Bound states of a waveguide junction with three leads

· · ↑ · · · ·
· · A B · · ·
· · · C D · ·
· · · E F G ·
↑ · · H · I J
K L M N O P ·
· ↓ · · · · ·

A to P are unit squares. Each arrow continues its row or column to infinity. With hard walls, bound the eigenvalues λₙ of −∇² below the continuum.

Bounds are rounded outwards (lower ones down, upper ones up). Gaps and binding energies come from the printed numbers.

The leads are 1 wide, so the continuum's edge is π² = 9.869604. Hersch's method gives each shared border its own number p, and adds p∫ψ² over that border to the energy on one side and −p∫ψ² on the other, which changes nothing in total. Each piece then separates into intervals with these Robin coefficients at their ends (∞ at walls), and λ₁ is at least the lowest piece's level. The table gives each interval's two coefficients and its ground state, with rounded constants and coordinates measured within the piece, and adds up the exact levels, each rounded down.

piece | x ends: ground state | y ends: ground state | level ≥
A | (∞, −1.5): sinh(1.29x) | (∞, 2.46): sin(2.37y) | −1.66 + 5.63 = 3.97
B | (1.5, ∞): sin(2.17(1−x)) | (−1.3, ∞): sinh(0.978(1−y)) | 4.72 − 0.96 = 3.76
C | (∞, 0.2): sin(1.69x) | (0, 1.3): cos(0.943y) | 2.85 + 0.88 = 3.73
D | (−0.2, ∞): sin(1.43(1−x)) | (−0.3, ∞): sin(1.35(1−y)) | 2.05 + 1.82 = 3.87
E | (∞, 0): sin(πx/2) | (2.4, 0): cos(1.13(1−y)) | 2.46 + 1.27 = 3.73
F | (0, 1.2): cos(0.918x) | (∞, 0.3): sin(1.74y) | 0.84 + 3.03 = 3.87
G | (−1.2, ∞): sinh(0.790(1−x)) | (1.3, ∞): sin(2.12(1−y)) | −0.63 + 4.49 = 3.86
H | (∞, ∞): sin(πx) | (0.7, −2.4): cosh(2.42y + 0.30) | 9.86 − 5.87 = 3.99
I | (∞, 2.5): sin(2.38x) | (1.5, −1.3): sinh(1.28y + 1.3) | 5.66 − 1.66 = 4.00
J | (−2.5, ∞): sinh(2.46(1−x)) | (∞, ∞): sin(πy) | −6.08 + 9.86 = 3.78
K | (∞, −1.5): sinh(1.29x) | (∞, 2.46): sin(2.37y) | −1.66 + 5.63 = 3.97
L | (1.5, −1.3): sinh(1.28x + 1.3) | (2.46, ∞): sin(2.37(1−y)) | −1.66 + 5.63 = 3.97
M | (1.3, −2.4): cosh(2.41x + 0.60) | (∞, ∞): sin(πy) | −5.82 + 9.86 = 4.04
N | (2.4, 1.8): cos(1.74x − 0.94) | (∞, −0.7): sin(0.921y) | 3.04 + 0.84 = 3.88
O | (−1.8, −2.2): cosh(2.44x − 0.95) | (∞, ∞): sin(πy) | −5.94 + 9.86 = 3.92
P | (2.2, ∞): sin(2.33(1−x)) | (∞, −1.5): sinh(1.29y) | 5.41 − 1.66 = 3.75

The leads at A, K and L, with p = −2.46, have π² − 2.46² ≥ 3.81. So λ₁ ≥ 3.73.

Cutting off a lead 1.5 widths down with a Robin wall of coefficient κ leaves a tail that costs at least its threshold minus κ². So λₙ is at least the smaller of that and the cut region's n-th level, which finite elements bound by Lehmann–Goerisch. The same functions, with tails that decay at the rate κ, give upper bounds. Binding is the edge minus the upper bound.

n | κ | lower | upper | binding/edge | gap/binding
1 | 2.362 | 4.28626 | 4.28630 | 56.6% | 0.00072%
2 | 1.562 | 7.42676 | 7.42694 | 24.7% | 0.0074%
3 | 1.514 | 7.57524 | 7.57544 | 23.2% | 0.0087%
4 | 1.352 | 8.03967 | 8.03992 | 18.5% | 0.014%
5 | 1.252 | 8.30075 | 8.30108 | 15.9% | 0.021%
6 | 0.5954 | 9.51487 | 9.51497 | 3.59% | 0.028%

Neumann cuts 0.5 widths down the leads leave level 7 at or above 9.913, so exactly six levels lie below the edge. The maps give the trial probabilities in percent (uncertified), with the sign of ψ, or ± where both signs matter.

n = 1, with under 1% in the leads:
 ·  · <1  1  ·  ·  ·
 ·  ·  · 25 21  ·  ·
 ·  ·  · 25 26  1  ·
 ·  ·  ·  1  · <1 <1
<1 <1 <1 <1 <1 <1  ·

n = 2, with 1% in the leads:
  ·   ·  <1  −1   ·   ·   ·
  ·   ·   ·  −2  <1   ·   ·
  ·   ·   ·  <1  +3 +14   ·
  ·   ·   ·  +1   · +45  +8
 +1  +2  +1  +3  +4 +14   ·

n = 3, with 13% in the leads:
  ·   ·  <1  <1   ·   ·   ·
  ·   ·   ·  <1  <1   ·   ·
  ·   ·   ·  <1  <1  −1   ·
  ·   ·   ·  +2   ·  −4  −1
+15 +43 +10  +9  +1  −1   ·

n = 4, with 4% in the leads:
  ·   ·  <1  <1   ·   ·   ·
  ·   ·   ·  <1  <1   ·   ·
  ·   ·   ·  +2  ±1  −2   ·
  ·   ·   · +15   ·  −2  <1
 −6 −10  +5 +45  +8  <1   ·

n = 5, with 7% in the leads:
  ·   · +25 +32   ·   ·   ·
  ·   ·   · +15  ±1   ·   ·
  ·   ·   ·  −3  −8  −1   ·
  ·   ·   ·  <1   ·  +3  +1
 <1  <1  <1  +1  +1  +2   ·

n = 6, with 14% in the leads:
  ·   · +13  +2   ·   ·   ·
  ·   ·   · −11  ±2   ·   ·
  ·   ·   ·  −2 +17 +16   ·
  ·   ·   ·  <1   ·  ±4  −1
 <1  <1  +1  +1  −4 −12   ·